Quantum Max Cut on a graph with 7 vertices and 12 edges

On 7 qubits, hᵢⱼ = (1 − SWAPᵢⱼ)/2 projects on a singlet. Bound the top eigenvalue λ of Σ hᵢⱼ over the 12 edges 1–2, 1–4, 2–3, 2–5, 3–4, 3–5, 3–7, 4–5, 4–6, 5–6, 5–7, 6–7.

Bounds are rounded outwards (lower ones down, upper ones up). Percentages come from the printed bounds, and the share of λ that the matching achieves is rounded down.

Any state's score bounds λ from below. A maximum cut, {1,3,5,6} | {2,4,7}, misses 3–5, 5–6, and scores 10/2 as a product state. Singlets on the matching 2–5, 3–7, 4–6 leave 1/4 on the other edges, and score 3 + 9/4 = 5.25.

From above, a star of d edges has Σh ≤ (d+1)/2, so the positive parts of 2⟨h⟩ − 1 form a fractional matching. Its dual, yᵢ + yⱼ ≥ 1 with y = 1/2 on every vertex, gives λ ≤ (12 + 3.5)/2 = 7.75.

Squares of Hermitian operators are nonnegative, and expand by h² = h and {hᵢⱼ, hᵢₖ} = (hᵢⱼ + hᵢₖ − hⱼₖ)/2.
  (3 − 2(h₁₂ + h₁₄))² = 9 − 6(h₁₂ + h₁₄) − 2h₂₄, weight 39
  (5 − 3(h₁₂ + h₂₅) − 2h₂₃)² = 25 − 13.5(h₁₂ + h₂₅) − 10h₂₃ − 3(h₁₃ + h₃₅) − 4.5h₁₅, weight 50
  (9 − 3h₂₃ − 4h₃₄ − 5(h₃₅ + h₃₇))² = 81 − 24h₂₃ − 30h₃₄ − 35(h₃₅ + h₃₇) − 6h₂₄ − 7.5(h₂₅ + h₂₇) − 10(h₄₅ + h₄₇) − 12.5h₅₇, weight 12
  (8 − 4(h₁₄ + h₄₆) − 3(h₃₄ + h₄₅))² = 64 − 28(h₁₄ + h₄₆) − 22.5(h₃₄ + h₄₅) − 6(h₁₃ + h₁₅ + h₃₆ + h₅₆) − 8h₁₆ − 4.5h₃₅, weight 24
  (8 − 5(h₃₇ + h₆₇) − 3h₅₇)² = 64 − 35(h₃₇ + h₆₇) − 24h₅₇ − 7.5(h₃₅ + h₅₆) − 12.5h₃₆, weight 14
  (3 − 2(h₂₃ + h₂₅ + h₃₅))² = 9 − 6(h₂₃ + h₂₅ + h₃₅), weight 21
  (3 − 2(h₄₅ + h₄₆ + h₅₆))² = 9 − 6(h₄₅ + h₄₆ + h₅₆), weight 40
  (3 − 2(h₅₆ + h₅₇ + h₆₇))² = 9 − 6(h₅₆ + h₅₇ + h₆₇), weight 70
The weighted sum is ≥ 0, with constant 39×9 + 50×25 + 12×81 + 24×64 + 14×64 + 21×9 + 40×9 + 70×9 = 6184. Dropping non-edges, each coefficient of −h should reach 909:
  1–2: 39×6 + 50×13.5 = 909
  1–4: 39×6 + 24×28 = 906, short by 3
  2–3: 50×10 + 12×24 + 21×6 = 914
  2–5: 50×13.5 + 12×7.5 + 21×6 = 891, short by 18
  3–4: 12×30 + 24×22.5 = 900, short by 9
  3–5: 50×3 + 12×35 + 24×4.5 + 14×7.5 + 21×6 = 909
  3–7: 12×35 + 14×35 = 910
  4–5: 12×10 + 24×22.5 + 40×6 = 900, short by 9
  4–6: 24×28 + 40×6 = 912
  5–6: 24×6 + 14×7.5 + 40×6 + 70×6 = 909
  5–7: 12×12.5 + 14×24 + 70×6 = 906, short by 3
  6–7: 14×35 + 70×6 = 910
Since h ≤ 1, λ ≤ (6184 + 42)/909 < 6.8493.

Diagonalization certifies 6.44327 ≤ λ ≤ 6.44328. Measured from the lower end, the stars are 20% off and these squares 6.3%. At level k of a hierarchy, a semidefinite program finds the best sum of squares of degree-k polynomials in Paulis or swaps:
  Pauli level 1 (21 moments): λ ≤ 9.0397, 40% off
  swap level 1 (126 moments): λ ≤ 6.5165, 1.1% off
  Pauli level 2 (126 moments): λ ≤ 6.4792, 0.56% off
  swap level 2 (231 moments, 2 s): λ ≤ 6.44328, <0.001% off

Uncertified ⟨h⟩ at swap level 1 (in brackets, the top eigenstate): 0.72 (0.68) on 1–2, 0.67 (0.65) on 1–4, 0.55 (0.60) on 2–3, 0.65 (0.70) on 2–5, 0.60 (0.60) on 3–4, 0.15 (0.01) on 3–5, 0.71 (0.65) on 3–7, 0.52 (0.61) on 4–5, 0.54 (0.60) on 4–6, 0.25 (0.06) on 5–6, 0.47 (0.62) on 5–7, 0.67 (0.67) on 6–7. The relaxation puts 7.653 on the 21 pairs within {1…7}, where a total spin ≥ 1/2 allows (7 − 1)(7 + 3)/8 = 7.5. That constraint alone gives 6.4668, closing 68% of the gap.

Total spin 7/2 scores 0. For each lower total spin S, the top eigenvalue, and its bound from swap level 1 with ⟨hS²⟩ = S(S+1)⟨h⟩ imposed:
  S = 5/2, irrep [6,1], dimension 7 − 1 = 6: 3.130; bound 3.131
  S = 3/2, irrep [5,2], dimension 21 − 7 = 14: 5.219; bound 5.257
  S = 1/2, irrep [4,3], dimension 35 − 21 = 14: 6.443; bound 6.464
Only S = 1/2 has a bound reaching λ.

By the printed squares alone, the matching achieves 5.25/6.8493 ≥ 76.6% of λ.